The occupation of π₆ in 2,6-lutidine from density matrices under an energy cap

2,6-Lutidine, C₇H₉N, has the SMILES Cc1cccc(C)n1, whose order numbers its heavy atoms. Its heavy atoms are held planar, with these (x, y, z) in Å and their images under x → −x and y → −y: C1 (0, −2.43, −1.02), C2 (0, −1.16, −0.20), C3 (0, −1.20, 1.20), C4 (0, 0, 1.90), N8 (0, 0, −0.88), H on C1 (−0.88, −3.04, −0.81), H on C1 (0, −2.18, −2.09). The other hydrogens lie on the outer bisectors, with C–H = 1.09 Å. π means odd in x. Ĥ is the Coulomb Hamiltonian of 8 of its 10 valence π electrons (50 electrons in all are frozen) in 8 orbitals: π₂² π₃² π₄² π₅² of Hartree–Fock (RHF) in 6-31G, and the lowest 4 of the 5 virtual π combinations closest to the STO-3G space. Its rounded integrals define a finite-basis problem, not the continuum one. Energies are in mEh, with totals counted from E(RHF) = −324.643 Eh. The Fock levels are π₂ −567 (42% on H), π₃ −499 (20% on H), π₄ −374, π₅ −328 (27% each on C3 and C5), π₆ 209 (34% on C4), π₇ 218 (26% each on C2 and C6), π₈ 431 (19% on C4) and π₉ 688 (49% on H). Percentages are uncertified weights of orbitals on atoms (all H together) and, below, of vectors in excitations i → a of the RHF determinant (only the largest are listed).

ψ is the lowest of 900 ¹A₁ states (in C₂v), and A is the occupation of π₆, the number of electrons in that orbital. Operators are projected on these states. Enclose ⟨A⟩ in ψ by semidefinite programs over the 580 elements of the one- and two-electron density matrices, given the electron number N, the spin S and an upper bound U on the energy. Bounds are rounded outwards. Widths are taken from the printed bounds; other table entries, intermediate steps and diagnostics use unrounded values.

The one-electron matrix of A has the rounded eigenvalues 0 (×7), 1. Filling the unrounded ones from either end with 4 pairs gives A₋ = 0 ≤ A ≤ A₊ = 2. Every state has ⟨O†O⟩ ≥ 0 for O ~ aa (D), a†a† (Q) and a†a (G), and ⟨O†O + OO†⟩ ≥ 0 for aaa (T1) and a†aa (T2). For O ~ a†a that keep its spin and spatial symmetry, the eigenstate ψ also obeys 12 Brillouin equations ⟨[Ĥ, O]⟩ = 0 (B) and, being the lowest, stability, ⟨[O†, [Ĥ, O]]⟩ ≥ 0 (St). So ⟨A⟩ lies between the extremes of A over all density matrices that pass these tests and have ⟨Ĥ⟩ ≤ U; no gap is needed. With U = −61.29, from full CI, verified dual solutions give these intervals, whose widths are in units of 0.0716, the distance from RHF's 0 to the uncertified true 0.0716:
conditions | largest block | seconds | energy ≥ | ⟨A⟩ | width
D and occupations ≤ 2 | 20 | 0.33 | −1530 | [A₋, A₊] | 28
DQ | 20 | 0.49 | −180 | [0.00, 1.31] | 18
DQG | 32 | 0.89 | −72 | [0.01, 0.20] | 2.7
DQG + B | 32 | 0.90 | −72 | [0.01, 0.20] | 2.7
DQG + T1 + T2 | 256 | 31 | −61.64 | [0.058, 0.089] | 0.43
DQG + T1 + T2 + B | 256 | 31 | −61.64 | [0.058, 0.089] | 0.43

B removes under 3% of the DQG width. It cannot raise the energy bound, since the relaxed set is closed under orbital rotations. T1 and T2 take the distance from that bound to U from 10.71 to 0.35, for which a square-root law predicts a width of 0.19×√(0.35/10.71) ≈ 0.034; it is 0.031. Keeping occupations between 0 and 2, DQG + B gives [0.00, 0.26] without D, [0.01, 0.22] without Q and [0.00, 1.31] without G.

On states of this N and S, with the squares O†O sorted by O's spin, the DQG certificates read, with rounded multipliers, A − 0.01 ⪰ 0.00174(U − Ĥ) + squares, whose mean in ψ includes 36% from singlet G, 36% from triplet G and 12% from singlet D; and 0.20 − A ⪰ 0.00661(U − Ĥ) + squares, whose mean in ψ includes 34% from singlet G, 26% from triplet G and 19% from singlet D. DQG's extreme one-electron density matrices (uncertified) differ most in:
element | of A | at the minimum | in ψ | at the maximum
π₆ | 1 | 0.018 | 0.072 | 0.194
π₄ | 0 | 1.976 | 1.928 | 1.824
π₅ | 0 | 1.946 | 1.929 | 1.891
π₇ | 0 | 0.058 | 0.069 | 0.093
The minimum has |⟨[Ĥ, O]⟩| = 6.1 for the rotation of π₄ into π₆, and a violated doublet T2 condition, led by a†(π₈) a(π₈) a(π₅). The maximum has |⟨[Ĥ, O]⟩| = 9.9 for the rotation of π₄ into π₆, and a violated doublet T2 condition, led by a†(π₅) a(π₄) a(π₆).

Looser caps give these intervals, beside the extremes over genuine states under the same cap:
cap U | all ¹A₁ states (uncertified) | DQG | DQG + B | DQG + B + St
none | – | [A₋, A₊] | [A₋, A₊] | [A₋, A₊]
0 (RHF) | [0.00, 0.42] | [A₋, 0.49] | [A₋, 0.49] | [A₋, 0.49]
−57.9 (CISD) | [0.033, 0.127] | [0.01, 0.22] | [0.01, 0.22] | [0.01, 0.22]
−61.29 (full CI) | [0.0692, 0.0741] | [0.01, 0.20] | [0.01, 0.20] | [0.01, 0.20]